Stark shift of SeBr₂ at 60 kV/cm

Treat SeBr₂ as a rigid rotor with principal axes a, b and c, ignoring nuclear spin. Its calculated dipole (B3LYP/def2-TZVPPD) is 0.69 D along the b axis. With no angular momentum about the field, a state is a function of the field's direction n = (x, y, z) in the frame (a, b, c). In GHz, with its rounded rotational constants, a coupling of 0.5034 per D·kV/cm and L = −i n×∇ on the unit sphere,

H = 4.55 L_x² + 0.95 L_y² + 0.786 L_z² − 20.8y.

Bound its lowest eigenvalue E, and how well 60 kV/cm orients the dipole. All claims are about this model, not about experiment.

Bounds, including derived ones and any figure marked "at least", are rounded outwards (lower ones down, upper ones up). Gaps and percentages come from the printed bounds.

The field term alone gives E ≥ −20.8. To use the kinetic energy, take Barta's bound E ≥ min Hψ/ψ with ψ = exp(k·n). The linear part of this local energy is (5.336k_y − 20.8)y, when k_x = k_z = 0, and the rest is −4.55(n×k)_x² − 0.95(n×k)_y² − 0.786(n×k)_z². Cancelling the linear part, with k ≈ (0, 3.9, 0), proves E ≥ −69.2, worse than before. The better choice k = (0, 1.4, 0) has

Hψ/ψ ≈ −13.33y − 1.541x² − 8.918z².

Add 8.92(x² + y² + z² − 1), which is zero, and complete the squares:

7.379x² + 8.92(y − 0.7472)² + 0.002z² − 13.9.

Done in exact fractions, this gives E ≥ −13.90.

From above, k = (0, 2, 0) has |⟨n⟩| = coth 2|k| − 1/(2|k|) = 0.750671, with |k| = 2.00000, and energy (0.750671/2.00000)(2.668·2² − 20.8·2). Hence E ≤ −11.60.

For a convergent ladder, keep the spherical harmonics up to J, and within the rest replace the field term by its minimum, −20.8. That lowers H and leaves only shell J + 1 coupled; higher shells lie above 0.786(J + 2)(J + 3) − 20.8. At J = 0 the coupled levels solve E = −20.8²/[3(−15.46 − E)], the rest of shell 1 lies at −19.06 and −15.30, and the bound is the least of all these.

J | lower | Ritz (upper) | gap/|E| | time
0 | −23 | 0 | 192% | 3 ms
1 | −18.4 | −9.6 | 73% | 5 ms
2 | −13.8 | −11.6 | 18% | 4 ms
3 | −12.10 | −11.93 | 1.4% | 6 ms
4 | −11.9883 | −11.9813 | 0.058% | 10 ms
5 | −11.98487 | −11.98460 | 0.0023% | 8 ms
6 | −11.984766 | −11.984758 | 6.7×10⁻⁵% | 9 ms
7 | −11.984763 | −11.984762 | 8.3×10⁻⁶% | 10 ms

So the exponentials miss E by 16% from below and 3.2% from above, and the ladder passes them at J = 2 and J = 3. Second-order perturbation theory, −(20.8²/5.336)/3 = −27.0, is too low by at least 15. Harmonic libration about the field, with quanta 5.718 and 13.76, gives half their sum less 20.8, or −11.06, too high by at least 0.92.

E is concave in the field, and its slope against the relative field is −20.8⟨cos⟩, for the angle between dipole and field. At 59.4 and 60.6 kV/cm it is at least −11.82612 and −12.14367, against at most −11.98476 midway. So (−11.82612 + 11.98476)/0.01 ≤ 20.8⟨cos⟩ ≤ (−11.98476 + 12.14367)/0.01, and for SeBr₂ ⟨cos⟩ lies in [0.7626, 0.7640]. The next eigenvalue of this H, 1.736 above E without a field, lies in [−6.698003, −6.697999] by the last row's matrices, which is 5.28675 to 5.28677 above it.

Gaps and ratios use the printed bounds unless stated. Intermediate decimals and uncertified values are each rounded from full precision. The comparisons with E use the table's best bounds, which are tighter than the worked exponentials'.